Charge transfer with four strictly correlated electrons on 8 sites of a diamond lattice

A finite lattice model has four electrons, at most two per site. With coordinates in units of 1/√3, the sites are A (4,1,0), B (3,0,1), C (2,1,2), D (0,3,2), E (4,3,2), F (3,2,3), G (1,4,3), H (2,3,4). The Coulomb pair energy 36/r is rounded to w = 36, 22, 19, 16, 14, 13, 12 at squared distances r² = 1, 8/3, 11/3, 16/3, 19/3, 8, 9. A pair on one site has w = 110. For 0 ≤ x ≤ 1 the mean occupations are ρ = A x, B 0.4, C 1 − x, D 0.4, E 0.6, F 1 − x, G 0.4, H 0.2 + x. A plan is a mixture of configurations (lists of occupied sites) with these means, and V(x) is the least mean repulsion of any plan.

The pair energies are
    A   B   C   D   E   F   G   H
A 110  36  22  13  22  19  12  13
B     110  36  14  19  22  13  14
C         110  22  22  36  19  22
D             110  16  19  36  22
E                 110  36  19  22
F                     110  22  36
G                         110  36
H                             110

Lower bounds. For a potential u on the sites, let c be the least of repulsion minus summed u over the 266 configurations. Averaging over a plan gives V(x) ≥ c + Σ u_i ρ_i(x), a line of slope u_A + u_H − u_C − u_F. Each u below is optimal at the stated x, and a configuration that attains c is in brackets.
1. At x = 0, u = (0, 18, 48, 9, 24, 55, 12, 30) has c = 130 − 115 = 15 (ACFG) and Σuρ = 139 − 73x, so V ≥ 154 − 73x.
2. At x = 1, u = (16, 15, 15, 0, 15, 29, 16, 92) has c = 124 − 139 = −15 (ABGH) and Σuρ = 83.8 + 64x, so V ≥ 68.8 + 64x.
3. Lines 1 and 2 cross at x ≈ 0.62, where u = (10, 9, 15, 0, 15, 29, 16, 23) has c = 124 − 64 = 60 (ABFG) and Σuρ = 67.6 − 11x, so V ≥ 127.6 − 11x.
4. Lines 1 and 3 cross at x ≈ 0.43, where u = (0, 5, 24, 3, 20, 40, 17, 30) has c = 123 − 74 = 49 (ACEH) and Σuρ = 92 − 34x, so V ≥ 141 − 34x.
5. Lines 2 and 3 cross at x ≈ 0.78, where u = (16, 15, 15, 0, 15, 29, 16, 29) has c = 124 − 76 = 48 (ABFG) and Σuρ = 71.2 + x, so V ≥ 119.2 + x.
6. Lines 1 and 4 cross at x ≈ 0.33, where u = (0, 12, 35, 3, 24, 48, 8, 25) has c = 123 − 84 = 39 (ACEH) and Σuρ = 111.6 − 58x, so V ≥ 150.6 − 58x.
7. Lines 3 and 4 cross at x ≈ 0.58, where u = (0, 5, 22, 1, 18, 38, 17, 30) has c = 123 − 70 = 53 (ACEH) and Σuρ = 86 − 30x, so V ≥ 139 − 30x.
8. Lines 1 and 6 cross at x ≈ 0.23, where u = (0, 13, 38, 4, 24, 50, 7, 25) has c = 130 − 95 = 35 (ACFG) and Σuρ = 117 − 63x, so V ≥ 152 − 63x.
9. Lines 6 and 8 cross at x = 0.28, where u = (0, 12, 36, 3, 24, 49, 7, 25) has c = 123 − 85 = 38 (ACEH) and Σuρ = 113.2 − 60x, so V ≥ 151.2 − 60x.

Upper bounds. At both ends, and wherever the highest line changes, a plan attains it:
x = 0: 0.4 CDEF + 0.2 BCFG + 0.2 BCFH + 0.2 CEFG costs 0.4·151 + 0.2·148 + 0.2·166 + 0.2·154 = 154.
Lines 1 and 8, x = 2/10 = 0.2: 0.2 ACFG + 0.2 BCEH + 0.2 BDFH + 0.2 CDEF + 0.2 CEFG costs 0.2·130 + 0.2·135 + 0.2·127 + 0.2·151 + 0.2·154 = 139.4.
Lines 8 and 9, x = 0.8/3 = 4/15: 0.2 ACFG + 0.2 CEFG + 2/15 BCEH + 2/15 BDEF + 2/15 BDFH + 2/15 CDEH + 1/15 ACFH costs 0.2·130 + 0.2·154 + (2/15)·135 + (2/15)·126 + (2/15)·127 + (2/15)·126 + (1/15)·148 = 135.2.
Lines 9 and 6, x = 0.6/2 = 0.3: 0.2 ACFG + 0.2 BDFH + 0.2 CEFG + 0.1 ACEH + 0.1 BCEH + 0.1 BDEF + 0.1 CDEH costs 0.2·130 + 0.2·127 + 0.2·154 + 0.1·123 + 0.1·135 + 0.1·126 + 0.1·126 = 133.2.
Lines 6 and 4, x = 9.6/24 = 0.4: 0.2 ACEH + 0.2 ACFG + 0.2 BDFH + 0.2 BEFG + 0.2 CDEH costs 0.2·123 + 0.2·130 + 0.2·127 + 0.2·131 + 0.2·126 = 127.4.
Lines 4 and 7, x = 2/4 = 0.5: 0.2 ACEH + 0.2 ACFG + 0.2 BDEH + 0.1 ADFH + 0.1 BDFH + 0.1 BEFG + 0.1 CEGH costs 0.2·123 + 0.2·130 + 0.2·107 + 0.1·122 + 0.1·127 + 0.1·131 + 0.1·140 = 124.
Lines 7 and 3, x = 11.4/19 = 0.6: 0.4 BDEH + 0.2 ACEH + 0.2 ACFG + 0.2 AFGH costs 0.4·107 + 0.2·123 + 0.2·130 + 0.2·138 = 121.
Lines 3 and 5, x = 8.4/12 = 0.7: 0.3 BDEH + 0.2 ACEH + 0.1 ABFG + 0.1 ACGH + 0.1 ADFH + 0.1 AEGH + 0.1 AFGH costs 0.3·107 + 0.2·123 + 0.1·124 + 0.1·124 + 0.1·122 + 0.1·124 + 0.1·138 = 119.9.
Lines 5 and 2, x = 50.4/63 = 0.8: 0.2 ABGH + 0.2 ACEH + 0.2 ADFH + 0.2 AEGH + 0.2 BDEH costs 0.2·124 + 0.2·123 + 0.2·122 + 0.2·124 + 0.2·107 = 120.
x = 1: 0.4 ADEH + 0.2 ABGH + 0.2 ABHH + 0.2 AEGH costs 0.4·108 + 0.2·124 + 0.2·200 + 0.2·124 = 132.8.
Mixing neighbouring plans attains it in between, so V is exact throughout. Its greatest sag below its end-to-end chord is 20.28, and relative to that the largest gap was 60% with 2 lines, 18% with 3, 7.9% with 4 or 5, 1.6% with 6, 1.3% with 7 and 0.20% with 8.

At a kink two potentials are optimal, so their difference stops a combination of counts n from fluctuating:
x | slope | in every optimal plan
0.2 | −73 → −63 | n(AE) − n(C) = 0
4/15 | −63 → −60 | 2n(C) + n(BDF) = 3
0.3 | −60 → −58 | n(G) − n(CF) = −1
0.4 | −58 → −34 | 9n(G) + 5n(H) − 4n(E) − 7n(B) − 8n(F) − 11n(C) = −10, and also n(BC) = 1
0.5 | −34 → −30 | n(ABGH) = 2
0.6 | −30 → −11 | 17n(A) + 11n(B) + 6n(DG) + 4n(E) − 2n(F) = 21, and also n(AB) = 1
0.7 | −11 → 1 | n(ABH) = 2
0.8 | 1 → 64 | n(H) = 1
For any bias b between 1 and 64, V(x) − bx is least at x = 0.8.